Intermediate Hamiltonians for the attractive Hellmann potential

In the continuum in three dimensions, H = −½∇² + V(r) in atomic units, with V(r) = −(1 + 0.5e^(−0.2r))/r. Bound the lowest level E with ℓ = 0 and with ℓ = 1, by splitting off a solvable Coulomb Hamiltonian H₀ and projecting the rest on N functions. Errors, in brackets, are relative to the binding energy.

Bounds are rounded outwards (lower ones down, upper ones up), and the Sturmians' κ and Z in the safe direction. Errors come from the printed numbers.

Write H = H₀ + W with W > 0. By Cauchy–Schwarz, W ≥ Σ|i⟩(B⁻¹)ᵢⱼ⟨j| for any N functions, where Bᵢⱼ = ⟨i|1/W|j⟩. Bazley takes H₀'s lowest eigenstates, so the levels are bounded below by those of an N×N matrix, but capped at the first level of H₀ that is left out. Ritz's upper bound uses ⟨i|W|j⟩ in place of B⁻¹. Integrals and eigenvalues are enclosed in interval arithmetic, and errors are measured from the middle of a validated node count's interval. The tables give that matrix's lowest eigenvalue, the cap, and the resulting bounds.

For ℓ = 0, −1.03420009 < E < −1.03420008, and the next level is between −0.211863 and −0.211862. The base potential −1.5/r leaves W = 0.5(1 − e^(−0.2r))/r. H₀'s levels begin −9/8, −9/32 and −1/8, and its first two reduced radial functions are r e^(−3r/2) and (1 − 3r/4)r e^(−3r/4). In the first, ⟨1/W⟩ ≈ 11.044346, whose inverse 0.0905441 replaces ⟨W⟩ = 93/1024 ≈ 0.0908203. For N = 2, with normalized functions, B ≈ [[11.04435, −0.4162687], [−0.4162687, 14.61009]] and B⁻¹ ≈ [[0.0906414, 0.00258254], [0.00258254, 0.0685194]].
N | matrix's lowest | cap | lower | Ritz | lower, next level
1 | −1.034456 | −9/32 | −1.03446 (0.025%) | −1.034179 (0.0020%) | −0.282 (33%)
2 | −1.034367 | −1/8 | −1.03437 (0.016%) | −1.0341904 (0.00094%) | −0.21273 (0.41%)
3 | −1.034349 | −9/128 | −1.03435 (0.014%) | −1.0341922 (0.00076%) | −0.21234 (0.23%)
4 | −1.034342 | −0.045 | −1.03435 (0.014%) | −1.0341928 (0.00070%) | −0.21225 (0.18%)
6 | −1.034337 | −9/392 | −1.03434 (0.014%) | −1.0341933 (0.00066%) | −0.21219 (0.15%)

Bound Coulomb states are not complete, but the Sturmians Sₙ, which are r e^(−κr) times Laguerre polynomials orthonormal in the weight 1/r, are. With a base −Z/r, they make H₀ + ½κ² diagonal, with entries κ(n + 1) − Z for n = 0, 1, …. Projecting W on Sₙ/r then proves E ≥ −½κ² if that diagonal plus B⁻¹ is positive, and no omitted entry is negative. Any Z ≥ 1.5 keeps W positive, and Z is taken about as large as the omitted entries allow. The Ritz column uses its own κ, at which −½κ² is its result. For N = 1, κ = 1.438264 and Z = 2.8 give the entries −1.361736 and 0.076528, and B⁻¹ ≈ 1.36173629 lifts the first to 2.9×10⁻⁷. For N = 2, κ = 1.438193446 and Z = 4.3 give the entries −2.861806554, −1.423613108 and 0.014580338. Then B ≈ [[0.34936471237, 0.0048279729751], [0.0048279729751, 0.34336720385]], and the sum [[0.0010880397, −0.040254216], [−0.040254216, 1.4892869]] has determinant 1.4×10⁻⁹.
N | κ | Z | lower | Sturmian Ritz | time
1 | 1.438264 | 2.8 | −1.03431 (0.011%) | −1.0324 (0.17%) | 50 ms
2 | 1.438193446 | 4.3 | −1.03420020 (0.000011%) | −1.034187 (0.0013%) | 0.1 s
From below, one Sturmian beats the best result with six bound states.

For ℓ = 1, −0.207842969 < E < −0.207842968, and the next level is between −0.075721 and −0.075720. With the base −1.5/r, H₀'s levels begin −9/32, −1/8 and −9/128, and its first two reduced radial functions are r²e^(−3r/4) and (1 − r/4)r²e^(−r/2). In the first, ⟨1/W⟩ ≈ 13.77067, whose inverse 0.0726181 replaces ⟨W⟩ = 6168/83521 ≈ 0.0738497. For N = 2, with normalized functions, B ≈ [[13.77067, −1.540434], [−1.540434, 20.81516]] and B⁻¹ ≈ [[0.0732243, 0.00541899], [0.00541899, 0.0484429]].
N | matrix's lowest | cap | lower | Ritz | lower, next level
1 | −0.208632 | −1/8 | −0.20864 (0.38%) | −0.20740 (0.21%) | −0.1250 (65%)
2 | −0.208249 | −9/128 | −0.20825 (0.20%) | −0.20772 (0.059%) | −0.07634 (0.82%)
3 | −0.208163 | −0.045 | −0.20817 (0.16%) | −0.207767 (0.037%) | −0.07615 (0.57%)
4 | −0.208129 | −1/32 | −0.20813 (0.14%) | −0.207781 (0.030%) | −0.07606 (0.45%)
6 | −0.208101 | −9/512 | −0.20811 (0.13%) | −0.207792 (0.025%) | −0.07600 (0.37%)

With Sturmians, the entries are κ(n + 2) − Z. For N = 1, κ = 0.64509 and Z = 1.93 give the entries −0.63982 and 0.00527, and B⁻¹ ≈ 0.6398283 lifts the first to 8.3×10⁻⁶. For N = 2, κ = 0.644766 and Z = 2.5 give the entries −1.210468, −0.565702 and 0.079064. Then B ≈ [[0.8235474, 0.05006794], [0.05006794, 0.7957226]], and the sum [[0.00845397, −0.0766962], [−0.0766962, 0.695843]] has determinant 3.3×10⁻⁷.
N | κ | Z | lower | Sturmian Ritz | time
1 | 0.64509 | 1.93 | −0.20808 (0.11%) | −0.2046 (1.6%) | 40 ms
2 | 0.644766 | 2.5 | −0.207862 (0.0092%) | −0.20765 (0.093%) | 80 ms
3 | 0.64473773 | 3.2 | −0.20784338 (0.00020%) | −0.207831 (0.0058%) | 0.1 s
From below, one Sturmian beats the best result with six bound states.